Certified bond orders and charges of borole in the Hubbard model

The molecule is C₄H₅B, with the SMILES B1C=CC=C1. Its five heavy atoms, numbered in that order, have one π orbital each, and the five bonds are 1–2–3–4–5 and 1–5. The Hamiltonian is H = −t Σ hᵢⱼ + Σ εᵢnᵢ + U Σ nᵢ↑nᵢ↓, where hᵢⱼ = Σσ (c†ᵢσ cⱼσ + h.c.) hops along a bond. Here t = 1 and U = 2, so energies are in units of t. The site energy εᵢ is 2 on boron 1, and 0 elsewhere.

Consider the lowest state of this finite lattice model with four π electrons and total spin S = Sᶻ = 0, or the equal mixture if there are several. We bound its expectation values of 10 local operators X, such as h₂₃, n₂, n₁↑n₁↓ and S₂·S₃. A bond's order is ⟨hᵢⱼ⟩/2.

Bounds are rounded outwards (lower ones down, upper ones up, after a tiny safety margin that can shift even round values). Ratios and percentages come from the printed numbers.

The Hückel levels are −1.791, −0.618, 0, 1.618 and 2.791, so four free electrons close a shell below a gap of 0.618. Atom by atom, the frontier orbitals are (0, 0.60, 0.37, −0.37, −0.60) at −0.618 and (0.45, 0.45, −0.45, −0.45, 0.45) at 0. A numerical eigenvector of spin 0 over 100 determinants shows that the lowest singlet has ⟨H⟩ ≤ −3.3548, against −3.0912 for the best determinant found, a correlation energy of 0.2636. So that singlet's ⟨X⟩ lies between the least and greatest values over all moments that obey its ceiling on ⟨H⟩, make ⟨A†B⟩ a positive semidefinite matrix, and have ⟨A†Z⟩ = 0 for Z = Σnᵢ − 4 and the total Sᶻ and S⁺. They are also invariant under spin rotations and the symmetry (2↔5, 3↔4). A and B run over 1, cᵢσ, nᵢ, nᵢ↑nᵢ↓, cᵢ↑cᵢ↓ and the spins Sᵢ and the families below, together with adjoints, spin-rotated images and i ↔ j.

level | added | moments | ⟨H⟩ ≥ | room under the ceiling | room/correlation energy | seconds for all X
1 | nᵢ↓cᵢ↑ on the 5 atoms | 62 | −3.6584 | 0.3036 | 115% | 0.9
2 | Sᶻᵢcⱼ↑ + S⁻ᵢcⱼ↓ on the 5 bonds; Sᶻᵢcₖ↑ + S⁻ᵢcₖ↓ on the 5 pairs i, k two bonds apart | 172 | −3.3845 | 0.0297 | 11% | 1.8
3 | c†ᵢσ cⱼσ′ and cᵢσ cⱼσ′ on the 5 bonds; c†ⱼ↓cᵢ↑cᵢ↓ on the 5 bonds; nᵢcⱼ↑ on the 5 bonds; the spin-½ parts of c†cc, one factor per atom, on the 5 connected triples | 534 | −3.3551 | 0.0003 | 0.11% | 18
4 | stationarity conditions, ⟨[H, A†B]⟩ = 0, true of any eigenstate, for A and B of the form cᵢ↑ or nᵢ↓cᵢ↑ | 534 | −3.3550 | 0.0002 | 0.076% | 19

Each end of each interval on ⟨X⟩ has its own verified certificate.

X | free electrons | level 1 | level 2 | level 3 | level 4 | symmetry-averaged trial state
h₁₂ | 0.386 | [0.22, 1.11] | [0.39, 0.67] | [0.4838, 0.5049] | [0.4933, 0.4953] | 0.4943
h₂₃ | 1.818 | [0.62, 1.80] | [1.32, 1.70] | [1.5514, 1.5802] | [1.5628, 1.5691] | 1.5661
h₃₄ | 0.615 | [0.07, 1.61] | [0.36, 0.90] | [0.5690, 0.6125] | [0.5863, 0.5953] | 0.5906
h₂₃ − h₁₂ | 1.432 | [−0.38, 1.44] | [0.69, 1.25] | [1.0511, 1.0918] | [1.0676, 1.0757] | 1.0718
n₁ | 0.102 | [0.03, 0.67] | [0.102, 0.268] | [0.1483, 0.1602] | [0.1538, 0.1546] | 0.1542
n₂ | 1.089 | [0.73, 1.18] | [0.920, 1.066] | [0.9946, 1.0064] | [1.0001, 1.0009] | 1.0005
n₁↑n₁↓ | 0.003 | [−0.001, 0.117] | [−0.001, 0.021] | [0.0032, 0.0047] | [0.0038, 0.0041] | 0.0040
n₂↑n₂↓ | 0.297 | [0.00, 0.26] | [0.095, 0.190] | [0.1414, 0.1493] | [0.1450, 0.1457] | 0.1454
S₁·S₂ | −0.014 | [−0.53, 0.31] | [−0.066, −0.006] | [−0.0216, −0.0182] | [−0.0202, −0.0195] | −0.0198
S₂·S₃ | −0.310 | [−0.64, 0.65] | [−0.503, −0.379] | [−0.4562, −0.4473] | [−0.4525, −0.4510] | −0.4518

Level 2 proves that bond 2–3 has a higher order than 1–2 and that the interaction lowers ⟨S₂·S₃⟩. Subtracting level 4's intervals of h₂₃ and h₁₂ would give [1.0675, 1.0758], 1.02 times as wide as bounding the difference itself.

A worse trial state raises the ceiling. At level 3 the interval for h₁₂ then grows like this:

ceiling raised by | room | interval | width/√room
0 | 0.0003 | [0.4838, 0.5049] | 1.2
0.0002 | 0.0005 | [0.4795, 0.5092] | 1.3
0.0006 | 0.0009 | [0.4733, 0.5154] | 1.4
0.003 | 0.0033 | [0.4524, 0.5367] | 1.5

From the first row to the third, the width goes as the room to the power 0.63.